An infinite chain with unequal bonds of SiS, with a cell of 9.2 bohr and model ions

The chain runs along x with period a = 9.2 bohr, and each cell holds Si at (0, 0, 0) and S at (0.4, 0, 0), given as (x/a, y, z) with y and z in bohr. The atoms are clamped model ions, with Z = 4, r_c = 1 for Si, and Z = 6, r_c = 0.8 for S. They repel as point charges, and attract an electron by −Z[erf(2r/r_c + 2) + erf(2r/r_c − 2)]/2r. Electrons, N = 10 per cell, move in all of three-dimensional space with kinetic energy p²/2 and repulsion 1/r (atomic units). Bound the ground-state energy per cell, e, in the limit of long periodic supercells. Then do the same for a second geometry (zigzag chain), with N = 10. That chain runs along x with period a = 6.9 bohr, and each cell holds Si at (0, 1.05, 0) and S at (1/2, −1.05, 0), given as (x/a, y, z) with y and z in bohr.

Bounds are rounded outwards (lower ones down, upper ones up). Gaps, percentages and bounds on energy differences come from the printed numbers.

From below. Replace the repulsion by erf(r/s)/r with s = 1.6, which is smaller and has a positive Fourier transform. Its energy then lies above its tangent at any reference charge (Onsager). Neutralize each ion by Gaussian clouds ∝ exp(−r²/w²), with the charges Si 4 (w = 2.2); S 6 (w = 1.6). The electrons become independent, and a cloud of charge q adds q erf(r/√(w² + s²))/r to its ion's potential, which makes it short-ranged:

r | 0.5 | 1 | 2 | 3 | 4
Si | 1.0 | −0.41 | −0.59 | −0.16 | −0.038
S | 1.2 | −1.8 | −0.63 | −0.12 | −0.019

The constants per cell are −N/(s√π) = −3.526 for the electrons' self-energy, −9.909 for the clouds', and 0.705 from the leftover repulsions Σqq′ erfc(d/√(w² + w′² + s²))/d between sites at distance d. They come from these pairs, at unrounded d:

pair | d | number per cell | energy
Si–S | 3.680 | 1 | 0.647
Si–S | 5.520 | 1 | 0.058
others | – | – | 0.0004

Neumann walls can only lower the levels, so cut space at a centred tube of cross-section 11 × 11. Outside it the potential exceeds −0.0038, so nothing there lies below the Fermi level, −0.0835. Each screened ion's potential is negative from the walls on, so adding its mirror images lowers the potential inside and makes it periodic. Those bands are certified with 4357 cosine and plane waves, where a Schur complement for the others costs 0.0031, and on 13 k-points, where concavity in k costs 0.0034. With both allowances they sum to at least −3.311, and the occupied ones, with all but the farthest waves' part of that complement, are:

band | parity | near k = 0 | sampled range | electrons | energy
1 | even in y, even in z | −0.739 | −0.739 to −0.737 | 2 | −1.476
2 | even in y, even in z | −0.340 | −0.378 to −0.340 | 2 | −0.721
3 | even in y, odd in z | −0.209 | −0.209 to −0.201 | 2 | −0.410
4 | odd in y, even in z | −0.209 | −0.209 to −0.201 | 2 | −0.410
5 | even in y, even in z | −0.199 | −0.199 to −0.084 | 2 | −0.290
The energies total −3.307. Concavity, the farthest waves and rounding take off another 0.004.

From above. Take Bloch orbitals that vanish on the walls (3782 waves, periodic parts frozen around each of 5 k-points). Confining the electric field to the tube can only raise its energy (Thomson), which bounds the electrostatics by an Ewald sum over mirror images, whose cores only repel. The freezing damps exchange at separation r by no more than a factor 1 − (r/25)², and what lies beyond is negative and dropped.

trial state | kinetic | ions and Hartree ≤ | exchange ≤ | e ≤ | time
unpolarized | 4.728 | −15.027 | −2.887 | −13.18 | 5 s

The lower bound depends on the clouds as follows, each with its own s. The sums list the three constants in the order above, and gaps are relative to the trial state's exchange energy.

clouds | s | constants + bands | e ≥ | gap to −13.18, over 2.887 | time
points (w = 0) | 2.4 | −2.351 − 12.224 + 0.201 − 3.477 | −17.86 | 162% | 9 s
Si 4 (w = 2.2); S 6 (w = 1.6) | 1.6 | −3.526 − 9.909 + 0.705 − 3.311 | −16.05 | 99% | 10 s
Si 2.2 (w = 2) + 1.8 (w = 2.6); S 6 (w = 1.6) | 1.6 | −3.526 − 9.850 + 0.759 − 3.425 | −16.05 | 99% | 14 s

At fixed clouds, s trades two losses, measured here in the best trial state: the dropped repulsion erfc(r/s)/r, mirror images included, and the energy of the density's fluctuations about its mean.

s | dropped repulsion | fluctuations | constants + bands | e ≥
0.72 | 0.268 | 5.18 | −7.836 − 11.380 + 0.444 − 0.718 | −19.49
1.1 | 0.629 | 2.70 | −5.129 − 10.808 + 0.531 − 1.383 | −16.79
1.6 | 1.31 | 1.40 | −3.526 − 9.909 + 0.705 − 3.311 | −16.05
2 | 1.96 | 0.916 | −2.821 − 9.166 + 0.895 − 5.331 | −16.43
2.4 | 2.68 | 0.634 | −2.351 − 8.455 + 1.126 − 7.456 | −17.14

The walls can also be moved in. The spreads are the electrons' uncertified rms y and z.

tube | potential outside ≥ | e ≥ (Neumann) | spread | e ≤ (Dirichlet) | spread
7 × 7 | −0.13 | −16.31 | some at the floor | −12.79 | 1.18, 1.18
9 × 9 | −0.024 | −16.09 | 1.32, 1.32 | −13.12 | 1.28, 1.28
11 × 11 | −0.0038 | −16.05 | 1.30, 1.30 | −13.18 | 1.33, 1.33

So −16.05 ≤ e ≤ −13.18, a gap of 0.287 per electron. Per cell it is 99% of the trial exchange energy and 22% of the upper bound's size. Narrowing the tube to 7 × 7 costs 0.26 below and 0.39 above, and there the proved floor outside, which is not sharp, limits the Fermi level. At s = 1.6 the two losses make up 45.6% and 48.8% of the gap, and the band sum's allowances 0.2%, which leaves 5.4% for the rest.

The second chain. With s = 1.5 and the clouds Si 2.2 (w = 2.1) + 1.8 (w = 2.4); S 6 (w = 1.6), the pair terms include 0.814 from 2 Si–S at 4.039, 0.013 from 1 Si–Si at 6.900 and 0.002 from 1 S–S at 6.900. In a tube of 13 × 11, the floor outside is −0.0035 and the bands fill to −0.0720:

band | parity | near k = 0 | sampled range | electrons | energy
1 | even in z | −0.698 | −0.698 to −0.676 | 2 | −1.375
2 | even in z | −0.281 | −0.415 to −0.281 | 2 | −0.713
3 | even in z | −0.260 | −0.260 to −0.204 | 2 | −0.462
4 | odd in z | −0.192 | −0.192 to −0.152 | 2 | −0.348
5 | even in z | −0.100 | −0.100 to −0.072 | 2 | −0.169
The energies total −3.067. Concavity, the farthest waves and rounding take off another 0.004.

trial state | kinetic | ions and Hartree ≤ | exchange ≤ | e ≤ | time
unpolarized | 4.795 | −15.067 | −2.907 | −13.17 | 4 s

clouds | s | constants + bands | e ≥ | gap to −13.17, over 2.907 | time
points (w = 0) | 2.3 | −2.453 − 12.756 + 0.155 − 2.884 | −17.94 | 164% | 10 s
Si 4 (w = 2.2); S 6 (w = 1.6) | 1.5 | −3.761 − 10.095 + 0.797 − 3.007 | −16.07 | 100% | 9 s
Si 2.2 (w = 2.1) + 1.8 (w = 2.4); S 6 (w = 1.6) | 1.5 | −3.761 − 10.063 + 0.829 − 3.071 | −16.07 | 100% | 10 s

s | dropped repulsion | fluctuations | constants + bands | e ≥
0.68 | 0.246 | 5.60 | −8.297 − 11.391 + 0.531 − 0.754 | −19.92
1 | 0.537 | 3.14 | −5.642 − 10.935 + 0.618 − 1.274 | −17.24
1.5 | 1.20 | 1.58 | −3.761 − 10.063 + 0.829 − 3.071 | −16.07
1.9 | 1.89 | 1.01 | −2.969 − 9.322 + 1.067 − 5.129 | −16.36
2.2 | 2.46 | 0.760 | −2.564 − 8.780 + 1.285 − 6.822 | −16.89

tube | potential outside ≥ | e ≥ (Neumann) | spread | e ≤ (Dirichlet) | spread
9 × 7 | −0.12 | −16.29 | some at the floor | −12.86 | 1.60, 1.18
11 × 9 | −0.022 | −16.11 | 1.79, 1.36 | −13.12 | 1.69, 1.27
13 × 11 | −0.0035 | −16.07 | 1.77, 1.35 | −13.17 | 1.73, 1.32

So −16.07 ≤ e ≤ −13.17, a gap of 0.290 per electron. Per formula unit, the second energy minus the first lies between −2.89 and 2.88, though the upper bounds alone differ by 0.01.